Building the Kantorovich potential of three electrons on 10 sites of a simple cubic lattice

A finite lattice model has three electrons, at most one per site. The sites are A (1,0,0), B (0,1,0), C (1,1,0), D (0,2,0), E (1,2,0), F (0,1,1), G (1,1,1), H (0,2,1), J (1,2,1), K (1,2,2). The softened Coulomb pair energy 180/(r + 1) is rounded to w = 90, 75, 66, 60, 56, 52, 47 at squared distances r² = 1, 2, 3, 4, 5, 6, 8. The mean occupations are ρ = A 0.2, B 0.2, C 0.2, D 0.2, E 0.2, F 0.2, G 0.25, H 0.25, J 0.35, K 0.95. A plan is a mixture of configurations (lists of occupied sites) with these means, and V is the least mean repulsion of any plan. No quantum state with these occupations has less.

The pair energies are
   B  C  D  E  F  G  H  J  K
A 75 90 56 60 66 75 52 56 47
B    90 90 75 90 75 75 66 52
C       75 90 75 90 66 75 56
D          90 75 66 90 75 56
E             66 75 75 90 60
F                90 90 75 66
G                   75 90 75
H                      90 75
J                         90

Given any potential u on the sites, call a configuration's repulsion minus its sum of u its net energy. If c is the lowest of the 120 net energies, averaging gives V ≥ c + Σ u_i ρ_i. Start from the Fermi–Amaldi potential, 2/3 of Σ_{j≠i} w_ij ρ_j, rounded: u = A 110, B 129, C 135, D 130, E 135, F 139, G 144, H 141, J 145, K 91. The lowest is AEH, with c = 187 − 110 − 135 − 141 = −199, so V ≥ −199 + 364.05 = 165.05.

If every lowest configuration has at most k electrons in a set S, but ρ(S) > k, raising u on S by δ gains δ(ρ(S) − k), until a fuller configuration ties. Each step scans many sets for an S with a large gain. It lists the configurations that are lowest, then one that ties with them soonest and its present net energy.
1. S = K has ρ = 0.95 but gets none from AEH. EFK has 1 there, at 192 − 135 − 139 − 91 = −173, so δ = 26. Now u = (110, 129, 135, 130, 135, 139, 144, 141, 145, 117), c = −199, V ≥ 189.75.
2. S = JK has ρ = 1.3 but gets at most 1 from AEH, EFK. BJK has 2 there, at 208 − 129 − 145 − 117 = −183, so δ = 16. Now u = (110, 129, 135, 130, 135, 139, 144, 141, 161, 133), c = −215, V ≥ 194.55.
3. S = CG has ρ = 0.45 but gets none from BJK, EFK. CHK has 1 there, at 197 − 135 − 141 − 133 = −212, so δ = 3. Now u = (110, 129, 138, 130, 135, 139, 147, 141, 161, 133), c = −215, V ≥ 195.9.
4. S = ACEGJK has ρ = 2.15 but gets 2 from BJK, CHK, EFK. AEK has 3 there, at 167 − 110 − 135 − 133 = −211, so δ = 4. Now u = (114, 129, 142, 130, 139, 139, 151, 141, 165, 137), c = −223, V ≥ 196.5.
5. S = G has ρ = 0.25 but gets none from AEK, AJK, BJK, CHK, CJK, EFK. DGK has 1 there, at 197 − 130 − 151 − 137 = −221, so δ = 2. Now u = (114, 129, 142, 130, 139, 139, 153, 141, 165, 137), c = −223, V ≥ 197.
6. S = ABFGHK has ρ = 2.05 but gets at most 2 from AEK, AJK, BJK, CHK, CJK, DGK, EFK. AHK has 3 there, at 174 − 114 − 141 − 137 = −218, so δ = 5. Now u = (119, 134, 142, 130, 139, 144, 158, 146, 165, 142), c = −233, V ≥ 197.25.
7. S = EGHJ has ρ = 1.05 but gets 1 from AEK, AHK, AJK, BJK, CHK, DGK, EFK. AHJ has 2 there, at 198 − 119 − 146 − 165 = −232, so δ = 1. Now u = (119, 134, 142, 130, 140, 144, 159, 147, 166, 142), c = −234, V ≥ 197.3.
8. S = ABCFG has ρ = 1.05 but gets 1 from AEK, AHJ, AHK, AJK, BJK, CHK, DGK, EFK. BGK has 2 there, at 202 − 134 − 159 − 142 = −233, so δ = 1. Now u = (120, 135, 143, 130, 140, 145, 160, 147, 166, 142), c = −235, V ≥ 197.35.

The lowest configurations can now be mixed into ρ, and such a plan attains the bound:
probability | configuration | repulsion | sum of u
0.2 | CHK | 66 + 56 + 75 = 197 | 432
0.2 | DGK | 66 + 56 + 75 = 197 | 432
0.2 | EFK | 66 + 60 + 66 = 192 | 427
0.15 | AJK | 56 + 47 + 90 = 193 | 428
0.15 | BJK | 66 + 52 + 90 = 208 | 443
0.05 | AHJ | 52 + 56 + 90 = 198 | 433
0.05 | BGK | 75 + 52 + 75 = 202 | 437
Hence V = 0.2·197 + 0.2·197 + 0.2·192 + 0.15·193 + 0.15·208 + 0.05·198 + 0.05·202 = 197.35, which is 75.73 below the mean field, Σ_{i<j} w_ij ρ_i ρ_j ≈ 273.08. Relative to that 75.73, the gap was 43% initially, 3.7% after step 2, 1.1% after step 4, 0.13% after step 6 and 0.066% after step 7.